Extinction rate of a population with one-way infection, pair reproduction and erosion

Each site of an infinite chain is empty (0) or holds a particle (1). Strings of adjacent sites change as follows:
1 → 0 at rate 1
10 → 11 at rate 0.5
110 → 111 and 011 → 111 at rate 0.75 each
10 → 00 and 01 → 00 at rate 1.5 each
Bound the gap α above the empty state: the supremum of the rates at which the mean particle number decays exponentially from every finite start.

Bounds are rounded outwards (lower ones down, upper ones up). Percentages come from the printed bounds.

Let [w] count the occurrences of a pattern w, with * for any site, and let a prime denote the expected rate of change. Empty sites can be eliminated, as in [10] = [1] − [11]. Then
[1]′ = −3.5[1] + 4[11] − 1.5[111]
[11]′ = 0.5[1] − 4[11] + 0.5[1*1] + [111] + 0.75[1*11] + 0.75[11*1] − 1.5[1111]
[1*1]′ = 2[11] − 8[1*1] + [111] + 0.5[1**1] + 1.5[1*11] + [11*1] + 0.75[1**11] − 0.75[1*111] + 0.75[11**1] − 0.75[111*1]
[111]′ = 2[11] + 0.5[1*1] − 8.5[111] + 1.25[1*11] + 0.75[11*1] + [1111] + 1.5[11*11] − 1.5[11111]

Lower bounds. These equations need not close. It is enough to find a combination F, at least a multiple of the particle number, with F′ ≤ −γF in every finite configuration; then α ≥ γ.
- F = [1] has F′ = −3.5[1] + 4[11] − 1.5[111]. On the configurations 1, 11, 101, 111, 1001, 1011, 1101, 1111, −F′/F is 3.50, 1.50, 3.50, 1.33, 3.50, 2.17, 2.17, 1.25. In general −F′ − F = [01] + 1.5[010] ≥ 0, so α ≥ 1.
- F = 8[1] + 5[11] has F′ = −25.5[1] + 12[11] + 2.5[1*1] − 7[111] + 3.75[1*11] + 3.75[11*1] − 7.5[1111]. On the configurations 1, 11, 101, 111, 1001, 1011, 1101, 1111, −F′/F is 3.19, 1.86, 3.03, 1.68, 3.19, 2.01, 2.01, 1.60. In general −F′ − 1.38F = 0.01[1] + 6.25[001] + 8.2[010] + 0.05[111] + 3.75[0011] + 3.75[0101] ≥ 0, so α ≥ 1.38.
- F = 2[1] + 6[11] + [1*1] − [111] = 2[1] + 6[11] + [101] has F′ = −4[1] − 16[11] − 5.5[1*1] + 12.5[111] + 0.5[1**1] + 4.75[1*11] + 4.75[11*1] − 10[1111] + 0.75[1**11] − 0.75[1*111] + 0.75[11**1] − 1.5[11*11] − 0.75[111*1] + 1.5[11111]. On the configurations 1, 11, 101, 111, 1001, 1011, 1101, 1111, −F′/F is 2.00, 2.40, 2.70, 2.06, 1.88, 2.17, 2.17, 1.92. In general −F′ − 1.62F = 0.04[1] + 0.22[01] + 0.88[011] + 0.5[0001] + 4.5[0011] + 4.38[0101] + 0.12[1100] + 0.75[00011] + 0.75[11000] ≥ 0, so α ≥ 1.62.

Upper bounds. Ending the process once its particles span more than 3 sites only speeds the decay. The shapes 1, 11, 101, 111 then have the generator G = [[−4.5,0.5,0,0], [5,−7,0,2], [8,0,−9,0.5], [0,5,1,−8]]. The vector f = (7, 20, 11, 22) has −Gf = (21.5, 61, 32, 65) ≤ 3.08f, so α ≤ 3.08. Widths 2, 4, 6, 9, 12 with f optimized give 3.74, 2.57, 2.19, 2.093, 2.086 (the last in 4 s).

An F with F′ ≥ −γF likewise gives α ≤ γ. Linear programs over the patterns up to each length, verified in integers, give:
length | α ≥ | α ≤ | seconds
1 | 1.00 | 3.50 | 0.2
2 | 1.38 | 2.32 | 0.2
3 | 1.65 | 2.157 | 0.2
4 | 1.79 | 2.105 | 0.3
5 | 1.92 | 2.091 | 0.4
6 | 2.006 | 2.087 | 0.8
8 | 2.072 | 2.086 | 23

So 2.072 ≤ α ≤ 2.086, a width of 0.67% of the upper bound. Counts of single sites reach 48% of the upper bound.